Building Bazley's bound for ¹A′, ³A′ and ³A″ in BH₂⁵⁺ (isosceles triangle with apex angle 90°, R = 0.6 bohr)

Two electrons move in the continuum around fixed nuclei: B and H(2) are each a distance R from H(1), at an angle of 90°, where R = 0.6. In atomic units Ĥ = h₁ + h₂ + 1/r₁₂, with h = −∇²/2 − 5/r_B − 1/r_H(1) − 1/r_H(2). Energies omit the nuclear repulsion, 1/0.6 + 5/0.6 + 5/0.8485 ≈ 15.893. The point group is Cs, with B at (0.19, 0, 0), H(1) at (−0.34, −0.27, 0) and H(2) at (−0.61, 0.27, 0). In each of the sectors ¹A′ (totally symmetric), ³A′ and ³A″ (transforming like z), the levels are E₀ ≤ E₁ ≤ …, with each multiplet counted once. Which configurations carry the lower bound on E₀?

Bounds are rounded outwards (lower ones down, upper ones up). Gaps and percentages come from the printed numbers.

The states of h below −2 are counted by the eigenvalues above 1 of its Birman–Schwinger kernel. Expanding that in 1518 Sturmians, with a bound on the rest, shows that eigenvalue number 15 is at most 0.904, so there are only 14: 10×a′ + 4×a″. Gaussian orbitals |i⟩ approximate those, and 9×a′ + 4×a″ more, marked °, allow for correlation. Bounds on their residuals prove h ≥ Σ eᵢ|i⟩⟨i| − 2(1 − P), where P projects on all 27. These are the main ones used below, with their radius about the centre of charge, their mean inverse distance from each kind of centre (which shows where they sit) and their e:

orbital | √⟨r²⟩ | ⟨1/r_B⟩ | ⟨1/r_H(1)⟩ | ⟨1/r_H(2)⟩ | e
1a′ | 0.384 | 4.98 | 1.73 | 1.22 | −15.384
2a′ | 0.797 | 1.61 | 2.04 | 1.89 | −6.531
3a′ | 0.909 | 1.43 | 1.35 | 1.17 | −5.354
1a″ | 0.931 | 1.42 | 1.19 | 1.01 | −5.164
4a′ | 1.2 | 1.38 | 0.88 | 0.73 | −4.647
5a′ | 1.6 | 0.86 | 0.88 | 1.01 | −2.927
6a′ | 1.6 | 0.79 | 0.85 | 0.82 | −2.800
7a′ | 1.8 | 0.75 | 0.80 | 0.76 | −2.764
2a″ | 1.6 | 0.77 | 0.77 | 0.79 | −2.731
4a″ | 2.1 | 0.68 | 0.61 | 0.55 | −2.434
10a′ | 2.5 | 0.65 | 0.49 | 0.44 | −2.246
11a′° | 1.6 | 1.31 | 1.43 | 1.01 | −1.069
5a″° | 1.8 | 1.05 | 0.79 | 0.69 | −0.975
13a′° | 1.7 | 1.19 | 0.97 | 1.21 | −0.830
17a′° | 0.68 | 3.01 | 1.68 | 2.14 | 4.173
8a″° | 0.67 | 3.43 | 1.53 | 1.16 | 6.201
19a′° | 0.61 | 7.36 | 1.56 | 1.13 | 10.134

Without repulsion a configuration has its bare energy, the sum of its e. A state with an electron outside P is only known to lie above −15.384 − 2 = −17.384, a ceiling on every bound from these orbitals. Bazley's projection restores part of the repulsion: by Cauchy–Schwarz, 1/r₁₂ is at least the operator that is (Q r₁₂ Q)⁻¹ on a set Q of configurations and 0 elsewhere, so that replacement lowers every level. A bound is set either by an eigenvalue of the matrix inside Q or by something left outside. Q starts from the lowest configuration. Each later step adds the lowest one outside if that holds the bound down, and otherwise the one that gains most at that step. The first few give a certificate: with their bare energies D on a diagonal and a rounded matrix M ≥ Q r₁₂ Q, completing squares in D + M⁻¹ − x leaves as many negative ones as there are eigenvalues below x. That is done with the exact M⁻¹ and shown rounded, without terms under 0.0005, and rounding M and x can leave it a little below the table's row for the same configurations. The conclusions use each table's last row, and not these short certificates.

¹A′ has 19·20/2 (a′⊗a′) + 8·9/2 (a″⊗a″) = 226 configurations. From above, 256 correlated Gaussians give −27.8023, which leaves 2.9657 to recover from bare (1a′)².

added to Q | its bare energy | bound set by | E₀ ≥ | recovered
(1a′)² | −15.384 − 15.384 = −30.768 | Q's matrix | −28.484 | 77.0%
1a′ 4a′ | −15.384 − 4.647 = −20.031 | Q's matrix | −28.430 | 78.8%
1a′ 19a′° | −15.384 + 10.134 = −5.250 | Q's matrix | −28.377 | 80.6%
1a′ 2a′ | −15.384 − 6.531 = −21.915 | Q's matrix | −28.336 | 82.0%
1a′ 13a′° | −15.384 − 0.830 = −16.214 | Q's matrix | −28.309 | 82.9%
1a′ 10a′ | −15.384 − 2.246 = −17.630 | Q's matrix | −28.273 | 84.1%
1a′ 7a′ | −15.384 − 2.764 = −18.148 | Q's matrix | −28.255 | 84.7%
all 226 |  | Q's matrix | −28.005 | 93.2%

For the first three, with x = −28.384:

rows of M | rows of M⁻¹, to four decimals | diagonal of D + M⁻¹ − x
0.439  −0.109  −0.065 | 2.3973  0.2710  0.3517 | 0.0133
−0.109  1.072  −0.083 | 0.2710  0.9754  0.1944 | 9.3284
−0.065  −0.083  0.507 | 0.3517  0.1944  2.0493 | 25.1833

The quadratic form is about 25.183(v₃ + 0.014v₁ + 0.008v₂)² + 9.327(v₂ + 0.029v₁)² + 0.0006v₁². Outside Q nothing is below 1a′ 2a′ at −21.915, so E₀ ≥ −28.384, against the table's −28.377.

³A′ has 19·18/2 (a′⊗a′) + 8·7/2 (a″⊗a″) = 199 configurations. From above, 256 correlated Gaussians give −20.6745, which leaves 1.2405 to recover from bare 1a′ 2a′.

added to Q | its bare energy | bound set by | E₀ ≥ | recovered
1a′ 2a′ | −15.384 − 6.531 = −21.915 | Q's matrix | −20.822 | 88.1%
1a′ 5a′ | −15.384 − 2.927 = −18.311 | Q's matrix | −20.807 | 89.3%
1a′ 11a′° | −15.384 − 1.069 = −16.453 | Q's matrix | −20.789 | 90.8%
1a′ 7a′ | −15.384 − 2.764 = −18.148 | Q's matrix | −20.777 | 91.7%
2a′ 4a′ | −6.531 − 4.647 = −11.178 | Q's matrix | −20.768 | 92.5%
1a′ 17a′° | −15.384 + 4.173 = −11.211 | Q's matrix | −20.761 | 93.0%
1a′ 6a′ | −15.384 − 2.800 = −18.184 | Q's matrix | −20.753 | 93.7%
all 199 |  | Q's matrix | −20.690 | 98.8%

For the first three, with x = −20.791:

rows of M | rows of M⁻¹, to four decimals | diagonal of D + M⁻¹ − x
0.916  −0.157  −0.123 | 1.1348  0.1455  0.1352 | 0.0108
−0.157  1.561  −0.362 | 0.1455  0.6995  0.1906 | 3.1795
−0.123  −0.362  1.422 | 0.1352  0.1906  0.7635 | 5.1015

The quadratic form is about 5.101(v₃ + 0.027v₁ + 0.037v₂)² + 3.172(v₂ + 0.044v₁)² + 0.0010v₁². Outside Q nothing is below 1a′ 3a′ at −20.738, so E₀ ≥ −20.791, against the table's −20.789.

³A″ has 19·8 (a′⊗a″) = 152 configurations. From above, 256 correlated Gaussians give −19.3421, which leaves 1.2059 to recover from bare 1a′ 1a″.

added to Q | its bare energy | bound set by | E₀ ≥ | recovered
1a′ 1a″ | −15.384 − 5.164 = −20.548 | Q's matrix | −19.493 | 87.5%
1a′ 4a″ | −15.384 − 2.434 = −17.818 | Q's matrix | −19.466 | 89.7%
1a′ 5a″° | −15.384 − 0.975 = −16.359 | Q's matrix | −19.438 | 92.0%
1a′ 8a″° | −15.384 + 6.201 = −9.183 | Q's matrix | −19.427 | 93.0%
1a′ 2a″ | −15.384 − 2.731 = −18.115 | Q's matrix | −19.418 | 93.7%
1a″ 4a′ | −5.164 − 4.647 = −9.811 | Q's matrix | −19.410 | 94.4%
4a′ 8a″° | −4.647 + 6.201 = 1.554 | Q's matrix | −19.408 | 94.5%
all 152 |  | Q's matrix | −19.356 | 98.8%

For the first three, with x = −19.44:

rows of M | rows of M⁻¹, to four decimals | diagonal of D + M⁻¹ − x
0.949  −0.251  −0.153 | 1.1319  0.1895  0.1741 | 0.0239
−0.251  2.006  −0.552 | 0.1895  0.5827  0.2197 | 2.2047
−0.153  −0.552  1.596 | 0.1741  0.2197  0.7192 | 3.8002

The quadratic form is about 3.800(v₃ + 0.046v₁ + 0.058v₂)² + 2.192(v₂ + 0.082v₁)² + 0.0013v₁². Outside Q nothing is below 1a′ 2a″ at −18.115, so E₀ ≥ −19.44, against the table's −19.438.

Taking out of the full Q every configuration with an orbital of one symmetry lowers the bounds by:

orbitals | ¹A′ | ³A′ | ³A″
a′ | 2.763 (to bare (1a′)²) | 1.225 (to bare 1a′ 2a′) | 1.192 (to bare 1a′ 1a″)
a″ | 0.047 | 0.006 | 1.192 (to bare 1a′ 1a″)

The full bounds took 8.9 s. In the vector that attains each (uncertified), the slack comes from the projected repulsion and from replacing h by e. Those two parts reach from the unrounded bound up to that vector's own true energy, and so need not add up to the gap to the Gaussians' upper bound. That gap is also given relative to the ionization energy (the ion's ground energy, from a separate trial function, less this level's upper bound: −15.383 + 27.802 = 12.419 for ¹A′, −15.383 + 20.674 = 5.291 for ³A′, −15.383 + 19.342 = 3.959 for ³A″).

sector | leading weights | true − projected repulsion | ⟨h₁ + h₂⟩ − bare | gap
¹A′ | (1a′)² 0.992, 1a′ 2a′ 0.0023, 1a′ 4a′ 0.0023 | 2.8801 − 2.6701 = 0.2100 | 0.0071 | 0.2027 (1.6%)
³A′ | 1a′ 2a′ 0.990, 1a′ 5a′ 0.0025, 1a′ 4a′ 0.0021 | 1.1999 − 1.1873 = 0.0126 | 0.0069 | 0.0155 (0.29%)
³A″ | 1a′ 1a″ 0.984, 1a′ 4a″ 0.010, 1a′ 5a″° 0.0028 | 1.1502 − 1.1384 = 0.0118 | 0.0047 | 0.0139 (0.35%)